A sum of squares for two coupled anharmonic coordinates

(a) A particle in two dimensions has H = −∇² + V with V = x⁴/2 + 4x²y² + y⁴/4 (ħ²/2m = 1). E₀ is its lowest energy. Enclose E₀ between a sum of squares and a Gaussian.
(b) As in (a), with V = x⁴/2 + 4x²y² + y⁴.
(c) As in (a), with V = x⁴/2 + 4x²y² + 2y⁴.

Bounds are rounded outwards (lower ones down, upper ones up). Gaps and percentages come from the rounded numbers as printed.

(a) For any real vector field W, H = ΣAᵢ†Aᵢ + U with Aᵢ = ∂ᵢ + Wᵢ and U = V + div W − |W|². So E₀ ≥ min U.

W = (2x/3, 2y/3) has div W = 4/3 and |W|² = 4x²/9 + 4y²/9, so
  U = x⁴/2 + 4x²y² + y⁴/4 − 4x²/9 − 4y²/9 + 4/3
    = (1/2)(x² + y²/2 − 4/9)² + (1/8)(y² − 8/9)² + 7x²y²/2 + 92/81
and E₀ ≥ 92/81 > 1.13.

W = (x, 4y/5) has div W = 9/5 and |W|² = x² + 16y²/25, so
  U = x⁴/2 + 4x²y² + y⁴/4 − x² − 16y²/25 + 9/5
    = (1/2)(x² + y²/2 − 1)² + (1/8)(y² − 14/25)² + 7x²y²/2 + 788/625
and E₀ ≥ 788/625 > 1.26.

Upper bound. Let ψ² be Gaussian with variances (α, β) and mean 0, so that its kinetic energy is 1/(4α) + 1/(4β). Here ⟨V⟩ = 3α²/2 + 4αβ + 3β²/4. With α = 1/3 and β = 1/3, E₀ ≤ (3/4 + 3/4) + (1/6 + 4/9 + 1/12) = 79/36 < 2.20.

So 1.26 ≤ E₀ ≤ 2.20, a gap of 44% of the zero-point energy. Numerically (uncertified) E₀ ≈ 2.127. On the same scale the lower bounds 1.13 and 1.26 miss it by 47% and 41%, and the upper by 3.4%.

(b) W = (x, y) has div W = 2 and |W|² = x² + y², so
  U = x⁴/2 + 4x²y² + y⁴ − x² − y² + 2
    = (1/2)(x² + y² − 1)² + y⁴/2 + 3x²y² + 3/2
and E₀ ≥ 3/2 = 1.5.

W = (x, 5y/4) has div W = 9/4 and |W|² = x² + 25y²/16, so
  U = x⁴/2 + 4x²y² + y⁴ − x² − 25y²/16 + 9/4
    = (1/2)(x² + y² − 1)² + (1/2)(y² − 9/16)² + 3x²y² + 815/512
and E₀ ≥ 815/512 > 1.59.

Upper bound. Here ⟨V⟩ = 3α²/2 + 4αβ + 3β². With α = 1/3 and β = 1/3, E₀ ≤ (3/4 + 3/4) + (1/6 + 4/9 + 1/3) = 22/9 < 2.45.

So 1.59 ≤ E₀ ≤ 2.45, a gap of 36% of the zero-point energy. Numerically (uncertified) E₀ ≈ 2.371. On the same scale the lower bounds 1.50 and 1.59 miss it by 37% and 33%, and the upper by 3.3%.

(c) W = (x, y) has div W = 2 and |W|² = x² + y², so
  U = x⁴/2 + 4x²y² + 2y⁴ − x² − y² + 2
    = (1/2)(x² + y² − 1)² + 3y⁴/2 + 3x²y² + 3/2
and E₀ ≥ 3/2 = 1.5.

W = (x, 3y/2) has div W = 5/2 and |W|² = x² + 9y²/4, so
  U = x⁴/2 + 4x²y² + 2y⁴ − x² − 9y²/4 + 5/2
    = (1/2)(x² + 3y²/2 − 1)² + (7/8)(y² − 3/7)² + 5x²y²/2 + 103/56
and E₀ ≥ 103/56 > 1.839.

Upper bound. Here ⟨V⟩ = 3α²/2 + 4αβ + 6β². With α = 1/3 and β = 1/4, E₀ ≤ (3/4 + 1) + (1/6 + 1/3 + 3/8) = 21/8 = 2.625.

So 1.839 ≤ E₀ ≤ 2.625, a gap of 30% of the zero-point energy. Numerically (uncertified) E₀ ≈ 2.5775. On the same scale the lower bounds 1.500 and 1.839 miss it by 42% and 29%, and the upper by 1.8%.